Temple and Schur bounds for Mn₅ as a centred tetrahedron

Sites 1, 2, 3, 4 are Mn⁴⁺ (s = 3/2); site 5 is Mn³⁺ (s = 2). H = Σ J Sᵢ·Sⱼ over 10 bonds (model values, cm⁻¹):
J = 20 on 1–2, 1–3, 2–3, 2–4, 3–4
J = 15 on 1–4
J = −10 on 1–5, 3–5, 4–5
J = −9 on 2–5
Bound E(S), the lowest energy of total spin S, and find the ground state's spin.

Bounds are rounded outwards (lower ones down, upper ones up), and the terms of Schur's sum are rounded up. Errors and differences come from the printed numbers.

With S(…) summing spins, H is H₀ = 15 S₁·S₄ + 20 S(1,4)·S₃ + 20 S(1,3,4)·S₂ − 10 S(1,2,3,4)·S₅ plus V = S₂·S₅. If S(1,4), S(1,3,4) and S(1,2,3,4) have spins a, b and c, H₀ has Kambe's levels ε = −2.5 a(a+1) + 15 c(c+1) − 5 S(S+1) − 101.25. Also S₂·S₅ ≥ −(3/2)×(2 + 1) = −4.5.

By Weyl, a sector's nth level is at least its nth ε − 4.5; ρ is this bound for n = 2. Its first Kambe state has ⟨H⟩ = η ≥ E, where each bond of V adds J × projection factors × the dot product of the groups it joins. V's squared elements w to other states follow from 6j symbols, and only nonzero ones are listed. Temple gives E ≥ η − Σw/(ρ − η) if η < ρ. The Schur complement gives E ≥ L if L < ρ and Σ w/(ε − 4.5 − L) ≤ η − L.

S = 2, 40 multiplets: (a, b, c) = (3, 3/2, 0) at ε = −161.25, (2, 3/2, 0) at −146.25, (1, 3/2, 0) at −136.25, (0, 3/2, 0) at −131.25, …
  η = −161.25 + 0 = −161.25, and ρ = −150.75.
  To (3, 3/2, 1) at −131.25: w = 15/2 = 7.5
  Temple: E ≥ −161.25 − 7.5/10.5 ≥ −161.965.
  Schur: L = −161.541 works, as 7.5/25.791 ≤ 0.2908 ≤ 0.291.

S = 3, 39 multiplets: (a, b, c) = (3, 3/2, 1) at ε = −161.25, (3, 5/2, 1) at −161.25, (2, 1/2, 1) at −146.25, (2, 3/2, 1) at −146.25, …
  η = −161.25 + 1×(1/2)×2 = −160.25. The lowest ε is degenerate, so Weyl's E ≥ −165.75 stands.

Diagonalization certifies −161.50249 ≤ E(2) ≤ −161.50248. Errors from that upper end, relative to η − E ≈ −161.25 + 161.50248 = 0.25248, with Schur and Ritz keeping the lowest Kambe states exactly:
  Weyl: ≥ −165.75 (1682%)
  Temple: ≥ −161.965 (183%)
  1 to 3 states: ≥ −161.541 (15%), ≤ −161.25 (100%)
  6 states: ≥ −161.50250 (<0.01%), ≤ −161.50208 (0.16%)
Second-order perturbation theory, −161.25 − 7.5/30 ≈ −161.5000, is too high by 0.98% of η − E.

For other spins Weyl gives E(4) ≥ −145.75 from (3, 3/2, 2), E(1) ≥ −115.75 from (3, 3/2, 1), E(5) ≥ −105.75 from (3, 3/2, 3), and no less for the rest. That leaves S = 2 and 3 open. With every sector diagonalized, E(3) ≤ −162.8523 and any other spin has E ≥ −161.50249, so 3 is lowest, by at least 1.34981 cm⁻¹.